Uncertainty principles compared for a quadratic-plus-quartic potential in three dimensions

(a) A particle in three dimensions has H = −∇² + V with V = 2r⁴ + r² (ħ²/2m = 1). E₀ is its lowest energy with angular momentum ℓ = 1. Find which inequalities for the kinetic energy T bound E₀, and how well.
(b) As in (a), with ℓ = 2.

Bounds are rounded outwards (lower ones down, upper ones up). Gaps and percentages come from the rounded numbers as printed.

(a) Writing ψ = rYf(r), with Y a spherical harmonic, makes f a radial function in 5 dimensions, with ∇²f = f″ + 4f′/r and weight r⁴.

The radial field r^q has divergence (q + 4)r^(q − 1), so Cauchy–Schwarz gives 4T⟨r^(2q)⟩ ≥ (q + 4)²⟨r^(q − 1)⟩². The power means ⟨r^k⟩^(1/k) grow with k.

Hardy, q = −1. T ≥ (9/4)⟨1/r²⟩, so H ≥ U = 2r⁴ + r² + 9/(4r²), and
  r²(U − 39/8) = 2r⁶ + r⁴ − 39r²/8 + 9/4 = (r² − 3/4)²(2r² + 4) ≥ 0
gives E₀ ≥ 39/8 = 4.875.

Coulomb, q = 0. With s = 1/⟨1/r⟩, T ≥ 4/s², while ⟨r⁴⟩ ≥ s⁴ and ⟨r²⟩ ≥ s². So ⟨H⟩ ≥ F = 2s⁴ + s² + 4/s², and
  s²(F − 55/8) = 2s⁶ + s⁴ − 55s²/8 + 4 = 2s²(s² − 3/4)² + 4(s² − 1)² ≥ 0
gives E₀ ≥ 55/8 = 6.875.

Heisenberg, q = 1. With s = √⟨r²⟩, T ≥ 25/(4s²), while ⟨r⁴⟩ ≥ s⁴ and ⟨r²⟩ = s². So ⟨H⟩ ≥ F = 2s⁴ + s² + 25/(4s²), and
  s²(F − 55/6) = 2s⁶ + s⁴ − 55s²/6 + 25/4 = 2s²(s² − 1)² + 5(s² − 67/60)² + 11/720 ≥ 0
gives E₀ ≥ 55/6 > 9.166.

Upper bound. The mean energy of any trial state is at least E₀. The state f = e^(−ar²/2) has ⟨rⁿ⁺²⟩/⟨rⁿ⟩ = (n + 5)/(2a), and kinetic energy 5a/2. So ⟨H⟩ = 5a/2 + 35/(2a²) + 5/(2a), which has a minimum near a = 2.55, and a = 5/2 gives E₀ ≤ 25/4 + 14/5 + 1 = 201/20 = 10.05.

A more flexible state does better. Take f = (1 + r²)φ with φ = e^(−7r²/4), so that f′/φ = −7r³/2 − 3r/2. Averaging over the normalized φ², ⟨rⁿ⁺²⟩/⟨rⁿ⟩ = (n + 5)/7, so ⟨r²⟩ = 5/7, ⟨r⁴⟩ = 5/7, ⟨r⁶⟩ = 45/49 and ⟨r⁸⟩ = 495/343. Then
  norm = ⟨r⁴ + 2r² + 1⟩ = 5/7 + 10/7 + 1 = 22/7
  kinetic = ⟨49r⁶/4 + 21r⁴/2 + 9r²/4⟩ = 45/4 + 15/2 + 45/28 = 285/14
  potential = ⟨2r⁸ + 5r⁶ + 4r⁴ + r²⟩ = 990/343 + 225/49 + 20/7 + 5/7 = 3790/343
and E₀ ≤ (285/14 + 3790/343)/(22/7) = 21545/2156 < 9.994.

So 9.166 ≤ E₀ ≤ 9.994, a gap of 8.3% of the height above the bottom of the well. Numerically (uncertified) E₀ ≈ 9.9829. On the same scale the lower bounds 4.875, 6.875 and 9.166 miss it by 51%, 31% and 8.2%, and the upper bounds 10.050 and 9.994 by 0.67% and 0.11%.

(b) Writing ψ = r²Yf(r), with Y a spherical harmonic, makes f a radial function in 7 dimensions, with ∇²f = f″ + 6f′/r and weight r⁶.

The radial field r^q has divergence (q + 6)r^(q − 1), so Cauchy–Schwarz gives 4T⟨r^(2q)⟩ ≥ (q + 6)²⟨r^(q − 1)⟩².

Hardy, q = −1. T ≥ (25/4)⟨1/r²⟩, so H ≥ U = 2r⁴ + r² + 25/(4r²), and
  r²(U − 55/6) = 2r⁶ + r⁴ − 55r²/6 + 25/4 = 2r²(r² − 1)² + 5(r² − 67/60)² + 11/720 ≥ 0
gives E₀ ≥ 55/6 > 9.166.

Coulomb, q = 0. With s = 1/⟨1/r⟩, T ≥ 9/s², while ⟨r⁴⟩ ≥ s⁴ and ⟨r²⟩ ≥ s². So ⟨H⟩ ≥ F = 2s⁴ + s² + 9/s², and
  s²(F − 23/2) = 2s⁶ + s⁴ − 23s²/2 + 9 = 2s²(s² − 5/4)² + 6(s² − 39/32)² + 45/512 ≥ 0
gives E₀ ≥ 23/2 = 11.5.

Heisenberg, q = 1. With s = √⟨r²⟩, T ≥ 49/(4s²), while ⟨r⁴⟩ ≥ s⁴ and ⟨r²⟩ = s². So ⟨H⟩ ≥ F = 2s⁴ + s² + 49/(4s²), and
  s²(F − 14) = 2s⁶ + s⁴ − 14s² + 49/4 = 2s²(s² − 3/2)² + 7(s² − 37/28)² + 3/112 ≥ 0
gives E₀ ≥ 14.

Upper bound. The state f = e^(−ar²/2) has ⟨rⁿ⁺²⟩/⟨rⁿ⟩ = (n + 7)/(2a), and kinetic energy 7a/2. So ⟨H⟩ = 7a/2 + 63/(2a²) + 7/(2a), which has a minimum near a = 2.75, and a = 8/3 gives E₀ ≤ 28/3 + 567/128 + 21/16 = 5789/384 < 15.076.

A more flexible state does better. Take f = (1 + r²)φ with φ = e^(−7r²/4), so that f′/φ = −7r³/2 − 3r/2. Averaging over the normalized φ², ⟨rⁿ⁺²⟩/⟨rⁿ⟩ = (n + 7)/7, so ⟨r²⟩ = 1, ⟨r⁴⟩ = 9/7, ⟨r⁶⟩ = 99/49 and ⟨r⁸⟩ = 1287/343. Then
  norm = ⟨r⁴ + 2r² + 1⟩ = 9/7 + 2 + 1 = 30/7
  kinetic = ⟨49r⁶/4 + 21r⁴/2 + 9r²/4⟩ = 99/4 + 27/2 + 9/4 = 81/2
  potential = ⟨2r⁸ + 5r⁶ + 4r⁴ + r²⟩ = 2574/343 + 495/49 + 36/7 + 1 = 8146/343
and E₀ ≤ (81/2 + 8146/343)/(30/7) = 8815/588 < 14.992.

So 14.000 ≤ E₀ ≤ 14.992, a gap of 6.6% of the height above the bottom of the well. Numerically (uncertified) E₀ ≈ 14.9836. On the same scale the lower bounds 9.166, 11.500 and 14.000 miss it by 39%, 23% and 6.6%, and the upper bounds 15.076 and 14.992 by 0.62% and 0.056%.